Frustrating spins 1 on a 9-site fragment of the face-centred cubic lattice

All 9 sites have spin s = 1. H = Σ J Sᵢ·Sⱼ over 20 bonds:
J = 2 on 1–3, 2–3, 3–4, 3–5
J = 1 on 1–6, 1–7, 2–6, 2–8, 4–7, 4–9, 5–8, 5–9
J = x on 3–6, 3–7, 3–8, 3–9, 6–7, 6–8, 7–9, 8–9
As x rises from 0, bound the first point x* at which the ground state's total spin changes.

Bounds are rounded outwards (lower ones down, upper ones up), and the intercepts and slopes of the states' lines are rounded up. Percentages come from the printed bounds.

Write H = A + xB. For x ≤ 0, Lieb–Mattis applies to the sublattices {1,2,4,5} and {3,6,7,8,9}, of spins 4×1 = 4 and 5×1 = 5, so S = 1. Let E be the lowest energy with S = 1, and F that of the other 9 sectors. Certified diagonalization (0.6 s) gives, at x = 0:
S | multiplets | energy ≥ | slope ⟨B⟩ ≤
0 | 232 | −18.600 | 4.493
1 | 603 | −20.212 | 7.476
2 | 750 | −18.912 | 7.293
3 | 672 | −16.974 | 6.983
4 | 468 | −14.410 | 6.500
The 5 sectors left out have energy ≥ −11.220.

Split B into solvable pieces, with S(…) summing spins:
  0.5 S(6,9)·S(7,8) ≥ −0.5×2×(2 + 1) = −3
  0.25 S(3,6,7)² ≥ 0; likewise S(3,6,8)², S(3,7,9)² and S(3,8,9)²
Pairs in several pieces get their full J: 2×0.5 = 1 on 3–6, 6–7 (and pairs equivalent by symmetry). Subtract the squares' s(s+1) terms, 3×2 = 6. So B ≥ −3 − 6 = −9. By Weyl, F ≥ −18.912 − 9x while E's state at x = 0 gives E ≤ −20.211 + 7.476x, so x* ≥ 1.299/16.476 ≥ 0.0788.

E and F are concave, so they lie above their chords and below their states' lines ⟨A⟩ + x⟨B⟩. The spin holds while one of E's lines is under F's chords, and has changed once one of F's lines is under E's chords. A coarse scan first finds the spin changed at x = 0.5, so start there.
x = 0.5: E ≥ −16.572 with line −20.057 + 6.971x, and F ≥ −16.742 (S = 0) with line −18.088 + 2.695x.
  −20.057 + 6.971x minus F's chord is −1.145 at 0 and 0.1705 at 0.5, so x* ≥ 0.5×1.145/1.3155 ≥ 0.435.
  −18.088 + 2.695x minus E's chord is 2.124 at 0 and −0.1685 at 0.5, so x* ≤ 0.5×2.124/2.2925 ≤ 0.464.
x = 0.45: E ≥ −16.9235 with line −20.1074 + 7.0757x, and F ≥ −16.877 (S = 0) with line −18.0949 + 2.7067x.
  [0, 0.45] is safe: at worst, at 0.45, −16.923 < −16.877.
  −20.1074 + 7.0757x minus F's chord is −0.046335 at 0.45 and 0.17245 at 0.5, so x* ≥ 0.45 + 0.05×0.046335/0.218785 ≥ 0.4605.
  −18.0949 + 2.7067x minus E's chord is 0.046615 at 0.45 and −0.16955 at 0.5, so x* ≤ 0.45 + 0.05×0.046615/0.216165 ≤ 0.4608.

So 0.4605 ≤ x* ≤ 0.4608. The width is 0.065% of the lower end, and Weyl's bound reached 17% of that end. To first order in x, S = 0 would cross at (−18.6 + 20.212)/(7.476 − 4.493) ≈ 0.540. Classical spins start to cant near 0.400. Further diagonalization finds a ground state with S = 0 at x = 0.462 and 0.5; S = 2 at x = 1; S = 3 at x = 1.5, 2, 3 and 5; S = 4 at x = 10.